Ising model on the checkerboard lattice, with J₁, J₂, J₃, W and h

The infinite checkerboard lattice consists of the integer points (x, y) with x + y odd, with metric R² = x² + y². Only symmetries that also keep the grid of points with x and y both even count. Each site has a spin σ = ±1, and H = Σ J σᵢσⱼ + Σ W σᵢσⱼσₖ − Σ h σᵢ, counting each pair once, with couplings labelled by symmetry class. W acts on every image of the right triangle (−1,0), (1,0), (0,1) (2 per site).

class | R² | example | pairs per site
1 | 2 | (1,0) to (0,1) | 2
2 | 4 | (−1,0) to (1,0) | 1
3 | 8 | (−1,0) to (1,2) | 2

Bound the ground-state energy per site, E₀, for (J₁, J₂, J₃, W, h) = (10, 11, −6, −2, 17), (3, 1, 1, 1, 5), (10, −7, 2, −3, 37), (5, 3, 1, −2, 10) and (−10, −3, 11, 5, 31).

With spatial averages M = ⟨σ⟩, C = ⟨σᵢσⱼ⟩ and T = ⟨σᵢσⱼσₖ⟩, the energy per site is E = 2J₁C₁ + J₂C₂ + 2J₃C₃ + 2WT − hM. An inequality that holds in every state of a small cluster can be averaged over all the cluster's symmetry images. That makes it a linear constraint on these moments in any configuration, periodic or not. Below, a, b, c, … are the values on a cluster's sites, in order, and brackets give the classes of their pairs. Each step adds a constraint that the last optimum violates, and minimizes E again. The steps were picked from a wider search, with the final certificate known.

For (10, 11, −6, −2, 17), E = −17M + 20C₁ + 11C₂ − 12C₃ − 4T. Term by term, E ≥ −64 at the moments (M, C₁, C₂, C₃, T) = (1, −1, −1, 1, 1).
On the pair a (−1,0), b (1,0) [in class 2], L₁ = ⟨(1−a)(1−b)⟩ = 1 − 2M + C₂ ≥ 0. It was −2 at the last optimum; now linear programming gives E ≥ −47 at (0, −1, −1, 1, 1).
On the right triangle a (−1,0), b (1,0), c (0,1) [ac, bc in class 1; ab in 2], ⟨(a+b+c)²⟩ = 3 + 4C₁ + 2C₂ ≥ 1, as the sum is odd, so L₂ = 1 + 2C₁ + C₂ ≥ 0. It was −2; now E ≥ −42 at (1, −1, 1, 1, 1).
On (1,0), (0,1) [in class 1], L₃ = ⟨(1−a)(1−b)⟩ = 1 − 2M + C₁ ≥ 0. It was −2; now E ≥ −32 at (1/3, −1/3, −1/3, 1, 1).
On (−1,0), (1,0), (0,1) [ac, bc in 1; ab in 2; abc in T], L₄ = ⟨(1−a)(1−b)(1−c)⟩ = 1 − 3M + 2C₁ + C₂ − T ≥ 0. It was −2; now E ≥ −24 at (1/3, −1/3, −1/3, 1, −1).
On the square a (0,−1), b (−1,0), c (1,0), d (0,1) [ab, ac, bd, cd in 1; ad, bc in 2], ⟨(a+b+c+d−1)²⟩ = 5 − 8M + 8C₁ + 4C₂ ≥ 1, so L₅ = 1 − 2M + 2C₁ + C₂ ≥ 0. It was −2/3; now E ≥ −23 at (0, 0, −1, 1, 0).
The certificate is E + 23 = L₁ + (9/2)L₂ + 4L₄ + (3/2)L₅ + 12(1 − C₃), in which no term is negative. From above, a search of periodic cells suggests σ = −1 only where x + y ≡ 1 mod 4 (4-site √2×√2 cell). Per cell 4 of 8, 4 of 4 and 0 of 8 pairs are antiparallel, which matches the optimum, so E₀ = −23.
Relative to the ordering energy (a uniformly random configuration’s energy minus this one’s), 23, the gap went 178%, 104%, 83%, 39%, 4.3%, 0, and dropping one constraint reopens it to 30% (L₂), 17% (L₄) or 4.3% (L₅). Dropping just L₁ costs nothing. For general couplings the multipliers are J₂ − J₁ on L₁, (2J₂ − 2W − h)/2 on L₂, −2W on L₄, (2J₁ − 2J₂ + 6W + h)/2 on L₅ and −2J₃ on (1 − C₃). Varying h alone, the proof holds for 14 ≤ h ≤ 26. Above 26 the structure is beaten by σ = −1 only at (0,1), with periods (2,2), (2,−2) (4-site √2×√2 cell), with moments (1/2, 0, 0, 1, −1/2).

For (3, 1, 1, 1, 5), E = −5M + 6C₁ + C₂ + 2C₃ + 2T. With L₁ to L₅, E ≥ −9 at (0, −1, 1, −1, −1).
On (0,−1), (1,0), (2,1) [ab, bc in 1; ac in 3], (a+b+c)² ≥ 1 gives L₆ = 1 + 2C₁ + C₃ ≥ 0. It was −2; now E ≥ −13/2 at (1/2, 0, 0, −1, −1).
On (−1,0), (1,2) [in class 3], L₇ = ⟨(1−a)(1−b)⟩ = 1 − 2M + C₃ ≥ 0. It was −1; now E ≥ −6 at (1/3, −1/3, 1/3, −1/3, −1).
On (−1,0), (1,0), (0,1) [ab in class 2; abc in T], ⟨(1−a)(1+b)(1−c) + (1+a)(1−b)(1−c)⟩ = 2 − 2M − 2C₂ + 2T, so L₈ = 1 − M − C₂ + T ≥ 0. It was −2/3; now E ≥ −28/5 at (1/5, −1/5, −1/5, −3/5, −1).
On the square a (0,−1), b (−1,0), c (1,0), d (0,1), add these lines, whose means follow the arrows:
  a + b + c + d → 4M
  2(ab + ac + bd + cd) → 8C₁
  2(ad + bc) → 4C₂
  3(abc + abd + acd + bcd) → 12T
Over 2⁴ states the least sum is −4, so L₉ = 1 + M + 2C₁ + C₂ + 3T ≥ 0. It was −12/5; now E ≥ −14/3 at (1/3, −1/3, 1/3, −1/3, −1/3).
The certificate is E + 14/3 = (13/9)L₅ + (7/6)L₆ + (5/6)L₇ + (5/6)L₈ + (7/18)L₉. Take σ = −1 only where y ≡ 0 mod 3 (6-site cell). Per cell 8 of 12, 2 of 6 and 8 of 12 pairs are antiparallel, which matches the optimum, so E₀ = −14/3.
Relative to the ordering energy, 14/3, the gap went 93%, 39%, 29%, 20%, 0, and dropping one constraint reopens it to 50% (L₆), 18% (L₇) or 20% (L₉). Dropping just L₅ or L₈ costs nothing. As C₂ = 1/3 + (1/9)L₅ − (1/3)L₆ + (1/3)L₇ − (2/3)L₈ + (2/9)L₉, any configuration within ε of E₀ has 1/3 − (4/5)ε ≤ C₂ ≤ 1/3 + (4/7)ε.

For (10, −7, 2, −3, 37), E = −37M + 20C₁ − 7C₂ + 4C₃ − 6T. With L₁ to L₉, E ≥ −88/3 at (1/3, −1/3, 1, −1/3, 1/3).
On a (−1,0), b (1,0), c (−2,1), d (0,1), e (1,2) [ac, ad, bd, de in 1; ab in 2; be, cd in a further class 2′, with R² = 4; ae in 3; bc, ce in a further class 4, with R² = 10], ⟨(2a−b+c+d+e−1)²⟩ = 9 − 8M + 8C₁ − 4C₂ + 4C₃ ≥ 1, so L₁₀ = 2 − 2M + 2C₁ − C₂ + C₃ ≥ 0. It was −2/3; now E ≥ −57/2 at (1/2, 0, 1, 0, 1/2).
The certificate is E + 57/2 = (11/2)L₃ + 6L₄ + (11/4)L₇ + (5/4)L₁₀ + (47/4)(1 − C₂). Take σ = −1 only where y ≡ 0 mod 4 (4-site cell). Per cell 4 of 8, 0 of 4 and 4 of 8 pairs are antiparallel, which matches the optimum, so E₀ = −57/2.
Relative to the ordering energy, 57/2, the gap went 2.9%, 0, and dropping one constraint reopens it to 11% (L₄), 19% (L₇) or 2.9% (L₁₀). Dropping just L₃ costs nothing. The simpler choice of σ = +1 everywhere has moments (1, 1, 1, 1, 1), so the certificate's nonzero term is L₁₀ = 2, and it lies (5/4)·2 = 5/2 above the lower bound.

For (5, 3, 1, −2, 10), E = −10M + 10C₁ + 3C₂ + 2C₃ − 4T. With L₁ to L₁₀, E ≥ −43/7 at (1/7, −1/7, 5/7, −5/7, 1).
On the sites of L₉, add:
  −(a + b + c + d) → −4M
  2(ab + ac + bd + cd) → 8C₁
  2(ad + bc) → 4C₂
  −3(abc + abd + acd + bcd) → −12T
Over 2⁴ states the least sum is −4, so L₁₁ = 1 − M + 2C₁ + C₂ − 3T ≥ 0. It was −12/7; now E ≥ −11/2 at (1/4, −1/4, 1/2, −1/2, 1/4).
On a (0,−1), b (−1,0), c (1,0), d (0,1), e (2,1), f (1,2), add:
  −(a + b + c + d) − 2(e + f) → −8M
  2(ac + bd + ce + df + ef) → 10C₁
  2(ae + bf) → 4C₃
  −(abc + abd + acd + bcd) → −4T
Over 2⁶ states the least sum is −6, so L₁₂ = 3 − 4M + 5C₁ + 2C₃ − 2T ≥ 0. It was −3/4; now E ≥ −37/7 at (1/7, −1/7, −1/7, −5/7, 1/7).
On a (0,−1), b (2,−1), c (1,0), d (3,0), e (−2,1), f (0,1), g (2,1), k (−1,2), l (1,2), m (0,3), add:
  −(b + c + d + g + k + m) − 2(a + e + f + l) → −14M
  2(ac + bc + cf + cg + dg + ek + fl + gl + km) + fk + lm → 20C₁
  fm + kl → 2C₂
  2(ae + ag + bf + dl + em) → 10C₃
  −(bcd + bcg + bdg + cdg + fkl + flm) → −6T
Over 2¹⁰ states the least sum is −12, so L₁₃ = 6 − 7M + 10C₁ + C₂ + 5C₃ − 3T ≥ 0. It was −4/7; now E ≥ −47/9 at (1/9, −1/3, 1/9, −1/3, 1/9).
The certificate is E + 47/9 = (49/18)L₄ + L₆ + (1/6)L₁₁ + (2/9)L₁₂ + (1/9)L₁₃. Take σ = −1 only at (1,0), (3,0), (0,1), (4,1), (0,3), (4,3), (1,4), (3,4), with periods (6,0), (0,6) (18-site 3×3 cell). Per cell 24 of 36, 8 of 18 and 24 of 36 pairs are antiparallel, which matches the optimum, so E₀ = −47/9.
Relative to the ordering energy, 47/9, the gap went 18%, 5.3%, 1.2%, 0, and dropping one constraint reopens it to 18% (L₄), 4.3% (L₆), 8.5% (L₁₁), 2.1% (L₁₂) or 1.2% (L₁₃). For general couplings the multipliers are (12J₁ + 7J₂ − 24J₃ + 14W + 2h)/18 on L₄, (4J₁ − 4J₃ + 2W − h)/2 on L₆, (J₂ − 4W − h)/6 on L₁₁, (6J₁ − 10J₂ − 12J₃ − 2W + h)/9 on L₁₂ and (8J₂ + 24J₃ + h − 12J₁ − 2W)/18 on L₁₃. Varying J₂ alone, the proof holds for 11/4 ≤ J₂ ≤ 16/5. Below 11/4 the structure is beaten by σ = −1 only where x ≡ 0 mod 2 (2-site cell), with moments (0, −1, 1, 1, 0). Above 16/5 it is beaten by σ = −1 only at (1,0), (0,1), (2,1), (1,2), with periods (4,0), (0,4) (8-site 2×2 cell), with moments (0, 0, −1, −1, 0).

For (−10, −3, 11, 5, 31), E = −31M − 20C₁ − 3C₂ + 22C₃ + 10T. With L₁ to L₁₃, E ≥ −52 at (0, 1, 0, −1, −1).
On the sites of L₆, (a−b+c)² ≥ 1 gives L₁₄ = 1 − 2C₁ + C₃ ≥ 0. It was −2; now E ≥ −222/7 at (3/7, 3/7, −1/7, −1/7, −5/7).
On the sites of L₄, L₁₅ = ⟨(1−a)(1−b)(1+c)⟩ = 1 − M − 2C₁ + C₂ + T ≥ 0. It was −8/7; now E ≥ −30 at (1/5, 1/5, 1/5, −3/5, −3/5).
On a (1,−2), b (0,−1), c (−1,0), d (1,0), e (3,0), f (2,1), g (1,2), add:
  −2(a + b + c + e + f + g) → −12M
  −(ab + bc + ef + fg) − 2(bd + df) → −8C₁
  4bf + 2(ac + ae + cg + eg) → 12C₃
  af + bg − (be + cf) → 0, in class 4
  2(bcd + def) → 4T
Over 2⁷ states the least sum is −12, so L₁₆ = 3 − 3M − 2C₁ + 3C₃ + T ≥ 0. It was −2/5; now E ≥ −86/3 at (1/3, 1/3, 1/3, −1/3, −1/3).
On a cluster of 10 sites, optimized weights (not listed), checked on all 2¹⁰ states, give L₁₇ = 95 − 105M − 70C₁ − 15C₂ + 74C₃ + 45T ≥ 0. It was −8; now E ≥ −27 at (1/2, 1/2, 1/2, 0, 0).
The certificate is E + 27 = (17/4)L₇ + (1/4)L₈ + (7/3)L₁₄ + (3/8)L₁₅ + (5/24)L₁₇. Take σ = −1 only at (0,−1), (−1,0), (1,0), (0,1), with periods (4,4), (4,−4) (16-site 2√2×2√2 cell). Per cell 8 of 32, 4 of 16 and 16 of 32 pairs are antiparallel, which matches the optimum, so E₀ = −27.
Relative to the ordering energy, 27, the gap went 93%, 17%, 11%, 6.2%, 0, and dropping one constraint reopens it to 6.7% (L₇), 0.41% (L₈), 10% (L₁₄), 0.85% (L₁₅) or 6.2% (L₁₇). The simpler choice of σ = −1 only at (0,−1), (1,0), (3,0), (0,1), with periods (4,0), (2,6) (12-site cell) has moments (1/3, 1/3, 2/3, −1/3, 0), so the certificate's nonzero terms are L₁₅ = 2/3 and L₁₇ = 2, and it lies (3/8)·(2/3) + (5/24)·2 = 2/3 above the lower bound.

The searches whose results were kept took 1 s.